Moment hierarchy for the spin-1/2 Heisenberg model on the breathing kagome lattice, J = (1, 0.3)

Spins 1/2 sit on the infinite breathing kagome lattice. Its 2D cell has three sites (A1 to A3), and A2(1,−1) is A2 shifted by (1,−1) cells. Each cell's six bonds form two symmetry classes:
class 1, J₁ = 1: A1–A2, A1–A3, A2–A3 (making triangles)
class 2, J₂ = 0.3: A1–A2(1,−1), A1–A3(0,−1), A2–A3(−1,0) (making triangles)
H = Σ J Sᵢ·Sⱼ counts each bond once, with ħ = 1. Bound the ground-state energy per site, e.

Bounds and proved ranges are rounded outwards (lower ends down, upper ends up), and a tiny safety margin can shift even round values. Gaps and percentages come from the printed numbers.

Let c₁, c₂ be the means of ⟨S·S⟩ over each class. Then e = c₁ + 0.3 c₂. Adding angular momenta shows 3c₂ ≥ −3/4 on a triangle (A1, A3(0,−1), A2(1,−1)) and 3c₁ ≥ −3/4 on a triangle (A1, A2, A3). Multiplying by 0.1 and 1/3 and summing gives e ≥ −0.3250.

Any state bounds e from above. These repeat a unit along the given cell vectors, perhaps with commuting or disjoint gates on top, so that interval arithmetic can evaluate them on the infinite lattice.
optimized unit | repeated by | e ≤
three unentangled spins | (1,0) (0,1) | −0.1625 + 10⁻⁶
three spins with 6 commuting gates exp(−iθSᶻSᶻ), one a bond, in local axes | (1,0) (0,1) | −0.2727
one 12-site cluster | (2,0) (0,2) | −0.2901
one 12-site cluster joined by three 4-site gates | (2,−2) (1,1) | −0.2901

The matrix ⟨P†Q⟩ over any list of operators is positive semidefinite in every state. A ground state averaged over symmetries keeps its energy, so entries can be equated under translations and 6 point operations, and many vanish or coincide by spin symmetries and time reversal. Optimizing over the remaining entries, or moments, is a semidefinite program, whose dual certificate is verified in interval arithmetic. The list is centred on A1, with 1 included, and reach is the sum of an operator's sites' distances from the centre, in bonds. For example, with A1, A2, A3(0,−1) as sites 0 to 2, the matrix's real part, summed over components, includes
P \ Q | S₀ | S₁ | S₂ | iS₀×S₁ | iS₀×S₂
S₀ | 3/4 | c₁ | c₂ | −c₁ | −c₂
S₁ | c₁ | 3/4 | ⟨S₁·S₂⟩ | c₁ | 0
S₂ | c₂ | ⟨S₁·S₂⟩ | 3/4 | 0 | c₂
iS₀×S₁ | −c₁ | c₁ | 0 | 3/8 − (1/2)c₁ | (1/2)⟨S₁·S₂⟩
iS₀×S₂ | −c₂ | 0 | c₂ | (1/2)⟨S₁·S₂⟩ | 3/8 − (1/2)c₂

rung | operators added (how many) | moments | e ≥ | relative gap to −0.2901 | uncertified c₁, c₂ | seconds
1 | Sᵢ to reach 1 (5) | 4 | −0.4876 | 68% | −0.38, −0.38 | <0.1
2 | Sᵢ to reach 5 (67) | 70 | −0.4876 | 68% | −0.38, −0.38 | <0.1
3 | Sᵢ·Sⱼ on bonds to reach 5 (34) | 133 | −0.3251 | 12% | −0.25, −0.25 | <0.1
4 | Sᵢ×Sⱼ on bonds to reach 7 (64) | 379 | −0.3251 | 12% | −0.25, −0.25 | 0.2
5 | rank-2 SᵢSⱼ on bonds to reach 5 (34) | 379 | −0.3251 | 12% | −0.25, −0.25 | 0.2
6 | products of spins two steps apart to reach 3 (60) | 926 | −0.3195 | 10% | −0.25, −0.24 | 0.9
7 | three-spin products to reach 3 (56) | 1363 | −0.3107 | 7.1% | −0.25, −0.21 | 2
8 | Sᵢ·Sⱼ on bonds to reach 10 (118); Sᵢ×Sⱼ on bonds to reach 8 (76); rank-2 SᵢSⱼ on bonds to reach 8 (76); products of spins two steps apart to reach 7 (348); three-spin products to reach 7 (240) | 6969 | −0.3082 | 6.2% | −0.25, −0.20 | 140
Rank 2 is the symmetric traceless part of the tensor product, and pairs two steps apart get all three products. Three-spin products live on connected triples, as Sᵢ(Sⱼ·Sₖ) and Sᵢ·(Sⱼ×Sₖ). The levels of a triangle require 3c₂ ≥ −0.75, but rungs 1 and 2 have −1.14 and −1.14. Rung 3 has −0.75.

Starting from rung 7's −0.3107, each group of operators is either dropped or extended by one shell, and the extensions' gains were used to choose rung 8:
operators | e ≥ if dropped | next reach (how many) | moments | e ≥ if extended
Sᵢ | −0.3122 | 6 (95) | 1610 | −0.3107
Sᵢ·Sⱼ on bonds | −0.3107 | 6 (44) | 1405 | −0.3106
Sᵢ×Sⱼ on bonds | −0.3131 | 8 (76) | 1467 | −0.3107
rank-2 SᵢSⱼ on bonds | −0.3107 | 6 (44) | 1405 | −0.3107
products of spins two steps apart | −0.3127 | 4 (114) | 1726 | −0.3103
three-spin products | −0.3195 | 4 (88) | 1855 | −0.3101
Dropping three-spin products costs most, 0.0088 or 43% of that rung's gap. Of the extensions that were run, that of three-spin products gains most, 0.0006 or 2.9% of that rung's gap. Adding Sᵢ·Sⱼ on bonds gained 0.1625 at first, but none of that is lost by dropping them now.

Rung 8 raises the −0.3250 worked out above to −0.3082, with a separate certificate that isn't printed. So −0.3082 ≤ e ≤ −0.2901, which is 0.1276 to 0.1457 below the unentangled state's −0.1625. Diagonalizing 18 sites with periods (2,−2) (1,2) gives an uncertified −0.3021. Minimizing and maximizing a mean under rung 7 and e ≤ −0.2901 bounds it too.
symmetry-averaged mean | rung 8, uncertified | best trial state | proved range
c₁ | −0.247 | −0.249 | −0.251 to −0.216
c₂ | −0.204 | −0.138 | −0.246 to −0.133
S·S on A1–A2(1,0) (2 steps) | 0.022 | not run | −0.159 to 0.218
S·S on A1–A1(0,1) (2 steps) | 0.038 | not run | −0.161 to 0.217
S·S on A1–A1(1,0) (3 steps) | −0.036 | not run | ≥ −0.382
S·S on A1–A2(−1,0) (3 steps) | 0.018 | not run | −0.211 to 0.226
S·S on A1–A1(1,1) (4 steps) | −0.019 | not run | not run

At other values of J₂, rung 7 and a state with commuting gates, its repeating unit and angles chosen afresh for each row, give these bounds, beside the rung's uncertified means:
J₂ | e ≥ | e ≤ | relative gap | c₁ | c₂ | S·S on A1–A2(1,0)
−0.3 | −0.3069 | −0.2901 | 5.8% | −0.25 | 0.20 | −0.13
−0.1 | −0.2682 | −0.2618 | 2.4% | −0.25 | 0.19 | −0.12
0.1 | −0.2696 | −0.2561 | 5.3% | −0.25 | −0.20 | 0.02
0.5 | −0.3539 | −0.2956 | 20% | −0.24 | −0.22 | 0.03
0.7 | −0.3988 | −0.3245 | 23% | −0.24 | −0.23 | 0.03
1.1 | −0.4916 | −0.3961 | 24% | −0.23 | −0.24 | 0.03